Stability against breakup of charges (−1, +1, +2, −1) of masses (10, 5, 3, 1)

Four point charges move in continuous three-dimensional space, with H = Σ pᵢ²/2mᵢ + Σᵢ<ⱼ qᵢqⱼ/rᵢⱼ and ħ = 1. Particles 1 to 4 have charges −1, +1, +2, −1 and masses 10, 5, 3, 1. E is the bottom of the spectrum, at zero total momentum. Labels such as 12 name groups of particles. Is there a bound state, and by how much?

All bounds are rounded outwards (lower ones down, upper ones up), with T and the required −V rounded up. Percentages come from the printed numbers and, except the first trial function's, are rounded down.

By the HVZ theorem the continuum starts at the lowest breakup into two fragments. A trial energy proves binding only against lower bounds on those. A fragment with no attraction counts as 0, and a pair with attraction −g/r and ν = 1/mᵢ + 1/mⱼ has −g²/(2ν). Triples are bounded below by a verified local energy (Barta) or by their pairs. Upper bounds come from Gaussians or from their own breakups. Rounded outwards:
12: g = 1, ν = 0.3, energy [−1.6667, −1.6666]
13: g = 2, ν = 13/30, energy [−4.6154, −4.6153]
24: g = 1, ν = 1.2, energy [−0.4167, −0.4166]
34: g = 2, ν = 4/3, energy −1.5
123: [−4.6229, −4.6153], not shown to be below its pair 13
124: [−1.6693, −1.6666], not shown to be below its pair 12
134: [−5.0925, −5.0822], at least 10% below its pair 13
234: [−1.5024, −1.5000], not shown to be below its pair 34

The breakups are:
fragments | their charges | energy
134 + 2 | 0, +1 | [−5.0925, −5.0822]
13 + 24 | +1, 0 | [−5.0321, −5.0319]
123 + 4 | +2, −1 | [−4.6229, −4.6153]
12 + 34 | 0, +1 | [−3.1667, −3.1666]
124 + 3 | −1, +2 | [−1.6693, −1.6666]
234 + 1 | +2, −1 | [−1.5024, −1.5000]
14 + 23 | −2, +3 | 0
The lowest is 134 + 2.

A first trial function is exp(−Σ aᵢⱼrᵢⱼ²), with a₁₂ = 0.021, a₁₃ = 6.0, a₂₄ = 0.20, a₃₄ = 0.0048 and the rest zero. Its kinetic energy is (3/2)Σaν ≈ (3/2)(0.021 × 0.3 + 6.0 × 13/30 + 0.20 × 1.2 + 0.0048 × 4/3) ≈ 4.28. Each ⟨1/r⟩ is √(8/(πΩ)), where Ω is the pair's resistance in a network of conductances aᵢⱼ: Ω₁₂ = 38.93, Ω₁₃ = 0.1666, Ω₁₄ = 42.02, Ω₂₃ = 39.04, Ω₂₄ = 4.904, Ω₃₄ = 42.11. The potential energy is −0.2558 − 2 × 3.910 + 0.2462 + 2 × 0.2554 − 0.7206 − 2 × 0.2459 ≈ −8.53. The total, about −4.25, is 17% short of −5.0925.

Sums of such Gaussians, with every aᵢⱼ locally optimized as a random search adds terms, under a growing cap on their widths, give in ball arithmetic the upper bounds U. Margins are relative, and rounded down.
Gaussians | U | margin below −5.0925 | below −5.0822 (no proof) | seconds
1 | −4.29 | −15.8% | −15.6% | 0.09
3 | −4.96 | −2.61% | −2.41% | 0.3
8 | −5.06 | −0.639% | −0.437% | 0.9
20 | −5.0811 | −0.224% | −0.0217% | 2.0
60 | −5.1027 | 0.200% | 0.403% | 4.4
200 | −5.1037 | 0.219% | 0.423% | 15

U first passes −5.0925 with 60 Gaussians. The system is bound, by at least 0.0112. A separate splitting of H into triples gives E ≥ −5.220, so the binding energy is at most 0.138.

In the last trial state (⟨1/r⟩ is rounded so as to raise the energy, and ⟨r⟩ is uncertified):
pairs | qᵢqⱼ | ⟨1/r⟩ | ⟨r⟩ | ⟨r⟩ of the pair alone
12 | −1 | 0.33108 | 3.64 | 0.450
13 | −2 | 4.6006 | 0.327 | 0.325
14 | +1 | 0.75050 | 2.05 | –
23 | +2 | 0.32965 | 3.65 | –
24 | −1 | 0.52422 | 3.10 | 1.80
34 | −2 | 0.78031 | 2.05 | 1.00
Its potential energy is thus V ≤ −10.207, and its kinetic energy is found to be T ≤ 10.703/m₁ + 0.17724/m₂ + 10.694/m₃ + 0.43357/m₄. For other masses the same state, best dilated, gives E ≤ −V²/(4T). That proves binding if it's below each breakup whose fragments don't have opposite charges, since a 1/r tail binds any that do. For a fragment of three or more, lighter particles keep the lower bound, and ones f times as heavy at worst multiply it by f. For example:
change | T | E ≤ | those breakups ≥ | verdict
m₁ × 0.995 | 5.1094 | −5.097 | −5.093 (134 + 2) | bound
m₁ × 1.005 | 5.0987 | −5.108 | −5.118 (134 + 2) | undecided
m₃ × 0.995 | 5.1219 | −5.085 | −5.093 (134 + 2) | undecided
m₃ × 1.005 | 5.0863 | −5.120 | −5.118 (134 + 2) | bound
m₄ × 0.995 | 5.1062 | −5.100 | −5.093 (134 + 2) | bound
m₄ × 1.005 | 5.1019 | −5.105 | −5.118 (134 + 2) | undecided
At the original masses it's enough that −V ≥ 10.197 > √(4 × 5.1040 × 5.0925). The repulsions add up to at most 1.410 and can only raise thresholds, so they could all be 0.70% stronger.

Suppose that only one level of the trial state's symmetry lay below ρ = −5.0925, which isn't proved. With the state's variance of 0.735 and ρ − U ≥ 0.0112, Temple's inequality would give E ≥ −5.103769 − 0.735/0.0112 ≥ −70.8, no better than −5.220. A further calculation, which weights the residual by the inverse kinetic energy (Lehmann and Goerisch), would give −5.1287. Without the hypothesis, this shows only that some level lies between that value and ρ.